Density-matrix bounds for SH⁻ as the orbital space grows

The bond length is set to 1.36 Å. H(M) is the Coulomb Hamiltonian of 8 electrons in the 4 highest filled orbitals of restricted Hartree–Fock/cc-pVTZ and the first M − 4 of their MP2 natural virtual orbitals, with 5 inner orbitals (3 a₁, 1 b₁, 1 b₂) kept full. This finite model is defined by its integrals in double precision, and its lower bounds say nothing about the continuum.

Orbitals (C2v labels; main atomic weights; outer means beyond the valence shells):
1 (a₁): mainly s (σ); S 3s 78%, H 1s 20%
2 (a₁): σ; S 3p 57%, H 1s 29%
3 (b₁), 4 (b₂): S 3pπ
5 (a₁): σ*; S 3p 39%, H 1s 38%, non-valence 17%
6 (b₁), 7 (b₂): outer S dπ
8 (a₁), 9 (a₂): outer S dδ
10 (b₁), 11 (b₂): outer S pπ
12 (a₁): outer σ

E(M) is its lowest singlet eigenvalue, in millihartree (mEh) from the Hartree–Fock determinant Φ, at −398.1343 hartree. How tight are the lower bounds at M = 5, 9, 11 and 12, and does a bound for one space hold in the next?

Energy bounds are rounded outwards (lower ones down, upper ones up), and the tabulated MP2, CCSD and CCSD(T) energies towards E. The gaps and percentages that follow come from the printed numbers, and are rounded up where marked ≤.

⟨H⟩ is linear in the one- and two-electron density matrices (the moments), so its minimum under conditions that every state obeys is a lower bound, here certified in interval arithmetic. The minimizing moments are called the optimum. With annihilators a, occupations n = a†a and their total N, ⟨B†B⟩ ≥ 0 for any linear combination B of monomials aa (D), a†a† (Q) or a†a (G). For aaa (T1) or a†aa (T2), the three-electron terms cancel in ⟨B†B + BB†⟩ ≥ 0. The moments are spin-invariant, and obey the sum rules ⟨X(N − 8)⟩ = ⟨XS_z⟩ = 0 for X = 1 or a†a.

The MP2 occupations of orbitals 5 to 12 are 0.029, 0.018, 0.018, 0.018, 0.018, 0.013, 0.013, 0.011. Full CI gives the trial states Ψ, which are numerically exact.
M | determinants | totally symmetric singlet functions | distinct moments | E ≤
5 | C(5,4)² = 25 | 8 | 76 | −14.9256
9 | C(9,4)² = 15,876 | 1,380 | 498 | −94.658
11 | C(11,4)² = 108,900 | 8,300 | 1,039 | −119.204
12 | C(12,4)² = 245,025 | 17,945 | 1,464 | −137.5

Lower bounds, each with its gap over the correlation energy −E(M) and its seconds (– was not run):
M | DQ | DQG | DQG+T1 | DQG+T1+T2
5 | −14.9257 (≤ 0.00067%, 0.02) | −14.9257 (≤ 0.00067%, 0.04) | −14.9257 (≤ 0.00067%, 0.05) | −14.9257 (≤ 0.00067%, 0.1)
9 | −564 (496%, 0.1) | −117.4 (24%, 0.2) | −103.44 (9.3%, 0.6) | −95.174 (0.55%, 4.7)
11 | −776 (551%, 0.7) | −151.3 (27%, 1) | −136.46 (14%, 2.9) | −119.979 (0.65%, 27)
12 | −983 (615%, 1.7) | −172.7 (26%, 2.3) | −160.0 (16%, 6.0) | –
At M = 5 there are only two holes, for which Q is exact.

At M = 9 (moments are uncertified), the DQG optimum violates T1, for example on orbitals 2 [σ], 5 [σ*] and 6 [outer S dπ]. For B = a₆↑a₅↑a₂↑ (braces are anticommutators), {B†, B} = n₂↑n₅↑n₆↑ + (1−n₂↑)(1−n₅↑)(1−n₆↑) = 1 − n₂↑ − n₅↑ − n₆↑ + n₂↑n₅↑ + n₂↑n₆↑ + n₅↑n₆↑ has the mean 0.003 in Ψ, but −0.002 in that optimum. Alone, this inequality gains next to nothing.

At M = 9, the DQG optimum violates T2, for example on orbitals 1 [mainly s (σ)], 3 [S 3pπ] and 7 [outer S dπ]. Take B₁ = a†₃↑a₇↑a₁↑ and B₂ = a†₃↓a₇↓a₁↑.
rounded mean of | Ψ | DQG
{B₁†, B₁} = n₁↑(1−n₃↑)n₇↑ + (1−n₁↑)n₃↑(1−n₇↑) = n₃↑ − n₁↑n₃↑ + n₁↑n₇↑ − n₃↑n₇↑ | 0.0030 | 0.0002
{B₂†, B₂} = n₁↑(1−n₃↓)n₇↓ + (1−n₁↑)n₃↓(1−n₇↓) | 0.0028 | −0.0003
{B₁†, B₂} = −[n₁↑ + (1−n₁↑)]a†₃↓a†₇↑a₇↓a₃↑ = −a†₃↓a†₇↑a₇↓a₃↑ | −0.0007 | −0.0019
The last column's −0.0003 for B₂ is already impossible, and the cross term makes it worse. For B = B₁ + B₂, ⟨B†B + BB†⟩ = 0.0002 − 0.0003 − 2×0.0019 = −0.0039, against 0.0044 in Ψ. Alone, this 2×2 block gains next to nothing.

At M = 11, the DQG optimum violates T2, for example on orbitals 1 [mainly s (σ)], 3 [S 3pπ], 7 [outer S dπ] and 11 [outer S pπ]. Take B₁ = a†₃↓a₁₁↓a₁↑ and B₂ = a†₃↓a₇↓a₁↑.
rounded mean of | Ψ | DQG
{B₁†, B₁} = n₁↑(1−n₃↓)n₁₁↓ + (1−n₁↑)n₃↓(1−n₁₁↓) = n₃↓ − n₁↑n₃↓ + n₁↑n₁₁↓ − n₃↓n₁₁↓ | 0.0044 | 0.0013
{B₂†, B₂} = n₁↑(1−n₃↓)n₇↓ + (1−n₁↑)n₃↓(1−n₇↓) | 0.0046 | 0.0005
{B₁†, B₂} = [n₁↑(1−n₃↓) − (1−n₁↑)n₃↓]a†₁₁↓a₇↓ = (n₁↑ − n₃↓)a†₁₁↓a₇↓ | −0.0003 | −0.0024
In the last column the cross term's size exceeds the Cauchy–Schwarz limit √(0.0013×0.0005) = 0.0008. For B = B₁ + B₂, ⟨B†B + BB†⟩ = 0.0013 + 0.0005 − 2×0.0024 = −0.0030, against 0.0084 in Ψ. Alone, this 2×2 block gains next to nothing.

At M = 12, the DQG optimum violates T1, for example on orbitals 3, 4 [S 3pπ] and 9 [outer S dδ]. For B = a₉↑a₄↑a₃↑, {B†, B} = n₃↑n₄↑n₉↑ + (1−n₃↑)(1−n₄↑)(1−n₉↑) = 1 − n₃↑ − n₄↑ − n₉↑ + n₃↑n₄↑ + n₃↑n₉↑ + n₄↑n₉↑ has the mean 0.002 in Ψ, but −0.002 in that optimum. Alone, this inequality gains next to nothing.

The best bounds enclose the fall in E at each step. The last two columns name the first trial state that lies below the smaller space's lower bound.
step | at least | at most | undercuts DQG | undercuts DQ
5 → 9 | −14.9257 − (−94.658) = 79.7323 | −14.9256 − (−95.174) = 80.2484 | M = 9 | M = 9
9 → 11 | −95.174 − (−119.204) = 24.03 | −94.658 − (−119.979) = 25.321 | M = 11 | none here
11 → 12 | −119.979 − (−137.5) = 17.521 | −119.204 − (−160.0) = 40.796 | none here | none here
So a bound does not carry over: the best one for M = 5, 9 or 11 is provably false in the next space.

Floating-point approximations, and the side of E(M) on which the bounds put them:
M | MP2 | CCSD | CCSD(T)
5 | −10.3 above | −14.9256 undecided | −14.9256 undecided
9 | −82.2 above | −93.40 above | −94.28 above
11 | −103.8 above | −117.56 above | −118.72 above
12 | −121.6 above | −135.7 above | −137.0 above
With all 39 virtual orbitals, MP2 gives −190.7.